60 electrons with spin and two valleys in a two-dimensional parabolic dot

N = 60 electrons with spin and two valleys have H = Σ½(pᵢ² + rᵢ²) + ΣV(rᵢⱼ) on ℝ², in oscillator units, with V = 0.5/r for each of 1770 pair distances r. E is the ground-state energy.

Bounds are rounded outwards (lower ones down, upper ones up), and the constants in the Onsager bound in the safe direction; a tiny safety margin can shift even round values. Gaps come from the printed numbers.

Filling shells gives 4 × 1 + 8 × 2 + 12 × 3 + 16 × 4 + 20 × 5 = 220 for V = 0, of which 219 is internal. Keeping fractions x of the internal kinetic energy and y of the trap leaves 219√(xy).

Tangent: convexity in r² gives 1/r ≥ 3/(2 × 3.55) − r²/(2 × 3.55³). Over 1770 pairs that uses 60 × 0.5/3.55³ = 0.67056 of the trap, so E ≥ 1 + 219√0.32944 + 1327.5/3.55, at least 500.64.

Pairs: give them 0.1 of the kinetic energy and 0.7 of the trap, as 0.2p²/60 + 0.7r²/120 + 0.5/r each. Its levels are certified to be at least 0.2219 if even and 0.2222 if odd, and the Young diagram [4¹⁵] allows the most even pairs, (1770 − 330)/2 = 720. So E ≥ 1 + 219√(0.9 × 0.3) + 720 × 0.2219 + 1050 × 0.2222 ≥ 507.87. Giving them everything, as Hall and Post do, yields 482.67.

Onsager: centre a countercharge 60 on the centre of mass, ρ = 0, with surface density ∝ √(4.6² − ρ²). In the plane its potential is at least 45π(1 − ρ²/42.32)/4.6, and its self-energy is 1080π/4.6. Spreading each electron on a sphere of radius 4.6/√180 costs at most √180/4.6. As field energy is positive, ΣV + 0.72621 × ½Σρᵢ² ≥ 0.5 × (1106.386 − 174.997) up to rounding, so E ≥ 1 + 219√0.27379 + 465.694, at least 581.28.

From above, take the closed-shell determinant at internal frequency Ω. By relative quanta q, with 1/r in units of √(πΩ/2):
q | pairs | ⟨1/r⟩ | product
0 | 12645/64 | 1 | 197.578
1 | 825/2 | 1/2 | 206.250
2 | 2025/8 | 1/2 | 126.563
3 | 2925/8 | 3/8 | 137.109
4 | 5625/32 | 3/8 | 65.918
5 | 825/4 | 5/16 | 64.453
6 | 315/4 | 5/16 | 24.609
7 | 525/8 | 35/128 | 17.944
8 | 945/64 | 35/128 | 4.037
The sum is 844.461, so the energy is 1 + 109.5(Ω + 1/Ω) + 529.187√Ω, and Ω = 0.47 gives E ≤ 648.24.

Relative to the shift 648.24 − 220, the gaps are 34% for the tangent, 33% for pairs and 16% for Onsager, so 581.28 ≤ E ≤ 648.24.

For other N:
N | free | tangent point | tangent bound | radius | Onsager | Ω | upper
30 | 80 | 2.95 | 162.52 | 3.8 | 178.09 | 0.52 | 206.80
59 | 215 | 3.55 | 487.37 | 4.55 | 565.08 | 0.47 | 630.71
61 | 226 | 3.6 | 514.65 | 4.6 | 598.19 | 0.47 | 666.55
120 | 624 | 4.4 | 1556.78 | 5.65 | 1890.72 | 0.43 | 2045.88